Weighted clusters for the spin-1 bilinear-biquadratic model on the J₁–J₂ kagome lattice, J = (1, 0.5), b = 1.5

Spins 1 sit on the infinite J₁–J₂ kagome lattice. Its 2D cell has three sites (A1 to A3), and A2(1,−1) is A2 shifted by (1,−1) cells. Each cell's twelve bonds form two symmetry classes:
class 1, J₁ = 1: A1–A2, A1–A2(1,−1), A1–A3, A1–A3(0,−1), A2–A3, A2–A3(−1,0) (first neighbours, making a connected net)
class 2, J₂ = 0.5: A1–A2(1,0), A1–A2(0,−1), A1–A3(−1,0), A1–A3(1,−1), A2–A3(0,−1), A2–A3(−1,1) (second neighbours, making separate nets)
H = Σ J [Sᵢ·Sⱼ + b (Sᵢ·Sⱼ)²] counts each bond once, with b = 1.5 and ħ = 1. Bound the ground-state energy per site, e.

Bounds are rounded outwards (lower ones down, upper ones up). Gaps and percentages come from the printed numbers.

Let c₁, c₂ be the means of ⟨S·S⟩ over each class and q₁, q₂ those of ⟨(S·S)²⟩ over each class. Then e = 2c₁ + c₂ + 3q₁ + 1.5 q₂. One bond has S·S = −2, −1, 1 at total spin 0, 1, 2, with levels 4, 0.5, 2.5 in class 1; 2, 0.25, 1.25 in class 2. Term by term, e ≥ 2 × 0.5 + 2 × 0.25 = 1.5000.

Any state bounds e from above. These repeat a unit along the given cell vectors, perhaps with commuting or disjoint gates on top, so that interval arithmetic can evaluate them on the infinite lattice.
optimized unit | repeated by | e ≤
three unentangled spins | (1,0) (0,1) | 4.5 + 10⁻⁶
one 9-site cluster | (1,1) (1,−2) | 4.2363
one 10-site and one 8-site cluster joined by four 3-site gates | (2,−2) (1,2) | 4.1537

For Anderson's cluster bound, spread one cell's total couplings, 6 for c₁, 3 for c₂, 9 for q₁ and 4.5 for q₂, over the matching terms in a cluster, to make an operator W. Averaged over its symmetry copies, ⟨W⟩ = 3e in the ground state, so e ≥ λ/3 for its lowest eigenvalue λ. The weights can be tuned, and other terms added with weights that cancel over equivalent places, since neither changes that average. These are six of 46 clusters tried with tuned weights, each the best trade-off of bound and simplicity in its size range, except III, picked as a weaker contrast:
I, A1 with three of its eight neighbours: A1, A2, A3(0,−1), A2(1,−1)
II, a class-1 bond with three of its eleven neighbours: A1, A2, A3, A3(−1,0), A3(0,−1)
III, a class-2 triangle with three of its 15 neighbours: A1, A2(1,0), A3(1,−1), A3, A1(1,0), A2(1,−1)
IV, a triangle with four of its 13 neighbours: A1, A3, A2(1,0), A2, A1(0,1), A1(1,0), A2(1,−1)
V, A1 with seven of its eight neighbours: A1, A2, A3(0,−1), A2(1,−1), A3, A2(0,−1), A3(−1,0), A2(1,0)
VI, A1 with its eight neighbours: A1, A2, A3, A3(0,−1), A2(1,−1), A2(1,0), A2(0,−1), A3(−1,0), A3(1,−1)

The table has certified lower bounds on e, with the number of free weights in brackets. The gap is from a row's best bound to the best trial state's energy, relative to 1.8463, that state's depth below the infinite-temperature energy 6.
cluster | sites | bonds by class | equal weights | tuned weights | added pair terms | added four-site terms | gap | seconds
I | 4 | 4+1 | 2.7465 | 3.1072 (6) | none free | none free | 57% | <0.1
II | 5 | 5+2 | 3.2259 | 3.4542 (4) | none free | none free | 38% | 0.1
III | 6 | 6+6 | 2.9673 | none free | none free | none free | 64% | <0.1
IV | 7 | 8+5 | 3.5404 | 3.6360 (12) | 3.6409 (14) | 3.6644 (24) | 27% | 0.6
V | 8 | 9+6 | 3.6815 | 3.7432 (26) | 3.7522 (42) | 3.7728 (154)* | 21% | 32
VI | 9 | 10+8 | 3.6942 | 3.7823 (8) | 3.7825 (10) | not run | 20% | 1
A * marks a search that stopped early. On VI, tuned weights close 19% of the gap from 3.6942 and added pair terms 0.044%. The 5 sites of II beat the 6 of III by 0.4869.

Number the sites of VI from 1 to 9. Each row's terms share its weight evenly.
for | terms | equal weight | mean in a ground state of that W | tuned weight
c₁ | 1–2, 1–3, 1–4, 1–5 | 2.4 | −0.361 | 2.6
c₁ | 2–3, 4–5 | 1.2 | −0.281 | 1.7
c₁ | 2–8, 3–6, 4–7, 5–9 | 2.4 | −0.563 | 1.7
c₂ | 1–6, 1–7, 1–8, 1–9 | 1.5 | −0.176 | 1.9
c₂ | 2–4, 3–5 | 0.75 | −0.249 | 1.1
c₂ | 6–9, 7–8 | 0.75 | −0.401 | 0
q₁ | 1–2, 1–3, 1–4, 1–5 | 3.6 | 1.025 | 3.6
q₁ | 2–3, 4–5 | 1.8 | 1.141 | 2.7
q₁ | 2–8, 3–6, 4–7, 5–9 | 3.6 | 1.049 | 2.7
q₂ | 1–6, 1–7, 1–8, 1–9 | 2.25 | 1.039 | 1.8
q₂ | 2–4, 3–5 | 1.125 | 1.140 | 2.5
q₂ | 6–9, 7–8 | 1.125 | 1.112 | 0.2
Equal weights let c₁ be −0.563 on 2–8 but −0.281 on the equivalent 2–3. Tuning gives these two terms the weights 0.43 and 0.85, and both means become −0.373 in a mixture of the tuned W's lowest states. For total Sᶻ = 0, 1, 2, 3, 4, W's lowest levels are 11.3459, 11.3459, 11.3474, 11.3531, 11.5444, and no other sector goes below the least of them. With these rounded weights, interval Cholesky factorization proves W ≥ 11.3458, so e ≥ 3.7819. The table's 3.7823 comes from a separate certificate, with the weights tuned to seven decimals.

The best lower bound is the table's entry for VI with added pair terms, whose certificate isn't printed. So 3.7825 ≤ e ≤ 4.1537, which is 0.3463 to 0.7175 below the unentangled state's 4.5. Diagonalizing 12 sites with periods (2,0) (0,2) gives an uncertified 3.8561.
uncertified mean | optimum of cluster VI | best trial state | difference × coefficient in e
c₁ | −0.3711 | −0.2948 | 0.1526
c₂ | −0.1924 | −0.0553 | 0.1371
q₁ | 1.0406 | 1.0521 | 0.0345
q₂ | 1.0635 | 1.0948 | 0.0470
The last column adds up to 0.3712, which is cluster VI's gap.

Retuning cluster V, without added terms, at other values of b gives these bounds, beside its uncertified means:
b | e ≥ | c₁ | c₂ | q₁ | q₂
0 | −1.9638 | −0.67 | −0.63 | 1.59 | 1.62
0.5 | 0.2056 | −0.64 | −0.52 | 1.32 | 1.39
1 | 2.1067 | −0.54 | −0.34 | 1.15 | 1.22
2 | 5.3066 | −0.35 | −0.23 | 1.03 | 1.05
2.5 | 6.8575 | −0.32 | −0.22 | 1.02 | 1.04
3.5 | 9.9186 | −0.27 | −0.20 | 1.01 | 1.02
Used as a trial state at another b, the original ground state has energy e + (2q₁ + q₂)(b − 1.5), which can't be below that row's bound. Since e ≤ 4.1537, b = 0.5 gives 2q₁ + q₂ ≤ (0.2056 − 4.1537)/(−1) ≤ 3.949.